Is there a gap in a qutrit chain with the moves 022 ↔ 112 and 101 ↔ 110?

Each site of an infinite chain has the states |0⟩, |1⟩, |2⟩, and H = Σhᵢ, where hᵢ acts on 3 consecutive sites as P₁ + P₂ + P₃, with orthogonal projectors on
P₁: |022⟩ − 2|112⟩
P₂: 2|101⟩ + |110⟩
P₃: the span of |020⟩, |021⟩, |100⟩
Bound Δ, the infimum of the positive spectrum over all finite defects and domain walls between zero-energy states.

All bounds are rounded outwards (lower ones down, upper ones up). The percentage width comes from the printed bounds.

The moves conserve the count N(1) + 2N(2). Up to period 3, the repeating patterns on which no term acts are 0, 1, 2, 12, 012 and 122.

Upper bounds. H maps a finite defect in such patterns only to other shapes and positions of it, and any positive level among these is at least Δ (z is the Bloch phase per step, tried at ±1). A search of hundreds of defects for low levels gave these examples:
- …000 222… and …000 11 222… form a closed class, which stays in place. On it 5H = [[1,−2], [−2,4]]. Here there is 1 zero mode, and the next level is 1.
- …111 0 111… only hops, in steps of 1. On it 5H = 5 + 2z + 2z⁻¹. At z = −1 this is 1/5.
- …000 100 222…, …000 1011 222…, …000 1101 222…, …000 1110 222… and …000 11111 222… form a closed class, which stays in place. On it 5H = [[6,−2,0,0,0], [−2,8,2,0,0], [0,2,5,2,0], [0,0,2,2,−2], [0,0,0,−2,4]]. Here the lowest level is at most 0.0138214, a root of 625x⁴ − 2500x³ + 3100x² − 1200x + 16.

On 4 sites, h₁+h₂ splits the strings on which it acts into connected classes:
0020 (and 16 more with this spectrum): 1
0022 0112 (and 8 more with this spectrum): [[1,−2], [−2,4]]/5, eigenvalues 0, 1
1010 1100: [[4,2], [2,6]]/5, characteristic polynomial 5x² − 10x + 4, eigenvalues (5 − √5)/5, (5 + √5)/5
1011 1101 1110: [[4,2,0], [2,5,2], [0,2,1]]/5, eigenvalues 0, 3/5, 7/5

On 5 sites, h₁+h₂+h₃ has these lowest classes:
00020 (and 56 more with this spectrum): 1
00022 00112 (and 29 more with this spectrum): [[1,−2], [−2,4]]/5, eigenvalues 0, 1
01010 01100 (and 4 more with this spectrum): [[4,2], [2,6]]/5, characteristic polynomial 5x² − 10x + 4, eigenvalues (5 − √5)/5, (5 + √5)/5
01011 01101 01110 (and 1 more with this spectrum): [[4,2,0], [2,5,2], [0,2,1]]/5, eigenvalues 0, 3/5, 7/5
02022 02112 (and 2 more with this spectrum): [[6,−2], [−2,9]]/5, eigenvalues 1, 2
10022 10112 11012 11102: [[6,−2,0,0], [−2,8,2,0], [0,2,5,2], [0,0,2,1]]/5, characteristic polynomial 125x⁴ − 500x³ + 625x² − 250x + 4, eigenvalues 0.0167, 0.818, 1.18, 1.98
10101 10110 11001 11010 11100: [[8,2,2,0,0], [2,5,0,2,0], [2,0,6,0,0], [0,2,0,5,2], [0,0,0,2,6]]/5, characteristic polynomial (x − 2)(625x⁴ − 2500x³ + 3525x² − 2050x + 404), eigenvalues 0.416, 0.863, 1.14, 1.58, …
10111 11011 11101 11110: [[4,2,0,0], [2,5,2,0], [0,2,5,2], [0,0,2,1]]/5, characteristic polynomial x(x − 1)(25x² − 50x + 17), eigenvalues 0, (5 − 2√2)/5, 1, (5 + 2√2)/5
10122 11022 11112: [[4,2,0], [2,2,−2], [0,−2,4]]/5, eigenvalues 0, 4/5, 6/5

Lower bounds. Let εₘ be the least nonzero level of m consecutive terms with open ends. Terms more than 2 apart commute, so their products are ≥ 0, and ‖h‖ ≤ 1. Squaring the block and adding its translates, as Knabe did, then gives Δ ≥ (mεₘ − 2²)/(m − 2), which no length below makes positive. More flexibly, a semidefinite program makes Σᵢⱼhᵢhⱼ/(m − |i − j|) − γΣhᵢ/m + Y⊗1 − 1⊗Y ≥ 0 on the block, where Y acts on the excited states of m − 1 terms, within each class of strings that they connect. Over all translates Y cancels and only distant products are missing, so H² ≥ γH and Δ ≥ γ.
m | largest matrix | εₘ ≥ | in the class of | unknowns in Y | γ | seconds
3 | 5 | 0.0166 | 10022 | 32 | fails (≈ −0.091) | 0.06
4 | 9 | 0.0138 | 100222 | 156 | 0.0101 | 1
5 | 14 | 0.0138 | 0100222 | 656 | 0.0138213 | 5

What mattered at m = 5. Each version of that inequality is limited by a worst block state (uncertified), whose products at distance 0, 1, … add up to about the best γ, in units of its energy. With Y = 0 it has 30, 23, 29, 18, <1% of its energy on successive terms (averaged over degenerate states), whereas Y forces equal shares.
version | % of its energy in the leading parts of h | products by distance | γ
Y = 0 | P₁: 46, P₂: 44, P₃: 10 | 1.000, −0.131, −1.462, ≈0, ≈0 | none
no products beyond distance 2 | P₂: 54, P₁: 37, P₃: 9 | 1.000, −0.287, −0.784 | none
full | P₂: 48, P₁: 43, P₃: 9 | 1.0000, −0.1385, −0.8477, ≈0, ≈0 | 0.0138213

So 0.0138213 ≤ Δ ≤ 0.0138214, a width of under 0.001% of the upper bound.